Flux 0 or π in the Hubbard model on a chain with triangles, four-rings and four sites per cell

Spin-½ electrons move on an infinite one-dimensional lattice with sites A, B, C and D in each cell. Each cell's bonds, with the far end's cell offset in brackets, are of four types:
  α: A–B, A–D(1)
  β: B–C, C–D(1)
  γ: B–D
  δ: C–D, C–B(1)
Coordination numbers are 2 for A, and 4 for B, C and D.

  H = −Σ_bonds t T_ij + Σ_sites U d_i,

with T_ij = Σ_σ (c†_iσ c_jσ + h.c.), n_i = n_i↑ + n_i↓ and d_i = n_i↑ n_i↓. Here t = 1 and U = 6. In a second model t has the opposite sign on B–D, in every cell. Which has the lower ground-state energy per site e, at n = 1/4, 1/2, 1, 5/4 and 3/2 electrons per site?

Bounds are rounded outwards (lower ones down, upper ones up). Gaps come from the printed numbers.

Only the product of signs around a ring matters. The mean diagonal element of the k-th power of the matrix −t_ij sums closed walks of k steps. For k = 2 to 5 it is 3.5, −3, 26.5 and −50 in the first model, and 3.5, 3, 26.5 and 50 in the second, so rings of three sites tell them apart.

Lower bounds come from Anderson's argument. In a symmetry-averaged state equivalent terms have equal means, so one cell of H − μ Σ n_i has the same mean as any cluster operator h with the same total coefficient for each type of term. That mean is at least the lowest level of h over all particle numbers. The equivalent sites are B ~ D. In the second model the symmetries may change signs of c, so within a type a hopping on a reversed bond counts with a minus sign. The coefficients are optimized on the sites A0 B0 C0 D0, and then on C0 A1 B1 C1 D1 B2 C2 D2, there with T_ij and S_i·S_j allowed on further pairs (S_i the spin at i), in 8 s a point. Sites are named by position, so B1 is site B of cell 1. Upper bounds are from matrix-product states of bond dimension up to 56. The gap between the two is given relative to the energy that the upper bound gains over uncorrelated sites, filled at random so as to minimize just the on-site terms.

For the first model at n = 1, with sites numbered from 1 as listed, the coefficients on four sites, at μ = 1.58, round to
  h = −2 T_12 − 2 T_23 − T_24 − 2 T_34 + 6 d_1 + 7.4 d_2 + 4.6 d_4 + 6 d_3 − 1.58 n_1 − 1.97 n_2 − 1.19 n_4 − 1.58 n_3.
With 0, 1, 2, … electrons the lowest levels are about 0.00, −5.40, −9.53, −11.078, −11.088, −7.49, −2.66, 3.56, 11.36. The proved minimum gives e ≥ [−11.0878 + 1.58 × 4]/4 ≥ −1.192.

For the second, the coefficients on four sites, at μ = 0.83, round to
  h = −2 T_12 − 2 T_23 + T_24 − 2 T_34 + 6 d_1 + 7.4 d_2 + 4.6 d_4 + 6 d_3 − 0.83 n_1 − 1.85 n_2 + 0.19 n_4 − 0.83 n_3.
The levels are about 0.00, −4.22, −6.84, −8.080, −8.088, −4.49, 0.65, 8.38, 17.36. The proved minimum gives e ≥ [−8.0878 + 0.83 × 4]/4 ≥ −1.192.

The table's other lower bounds, including all those on 8 sites, come from separate certificates that are not shown. Unless stated otherwise, what follows uses the better lower bound in each row.
n | model | lower bound, 4 sites | lower bound, 8 sites | upper bound | uncorrelated sites | gap
1/4 | first | −0.926 | −0.844 | −0.788 | 0 | 7.1%
1/4 | second | −0.676 | −0.611 | −0.566 | 0 | 8.0%
1/2 | first | −1.571 | −1.161 | −1.087 | 0 | 6.8%
1/2 | second | −1.151 | −0.954 | −0.918 | 0 | 3.9%
1 | first | −1.192 | −0.621 | −0.550 | 0 | 13%
1 | second | −1.192 | −0.621 | −0.550 | 0 | 13%
5/4 | first | 0.187 | 0.518 | 0.596 | 1.500 | 8.6%
5/4 | second | −0.084 | 0.398 | 0.468 | 1.500 | 6.8%
3/2 | first | 1.849 | 2.046 | 2.082 | 3.000 | 3.9%
3/2 | second | 1.429 | 1.839 | 1.913 | 3.000 | 6.8%

The second energy minus the first lies, at
  n = 1/4: between −0.611 + 0.788 = 0.177 and −0.566 + 0.844 = 0.278, so the first model is lower.
  n = 1/2: between −0.954 + 1.087 = 0.133 and −0.918 + 1.161 = 0.243, so the first model is lower.
  n = 1: between −0.621 + 0.550 = −0.071 and −0.550 + 0.621 = 0.071, so these bounds do not decide. The energies are in fact equal: up to signs of c the second model reverses every t, and so does particle–hole conjugation.
  n = 5/4: between 0.398 − 0.596 = −0.198 and 0.468 − 0.518 = −0.05, so the second model is lower.
  n = 3/2: between 1.839 − 2.082 = −0.243 and 1.913 − 2.046 = −0.133, so the second model is lower.
The 4-site bounds already decide n = 1/4. By continuity the two energies cross between n = 1/2 and 5/4.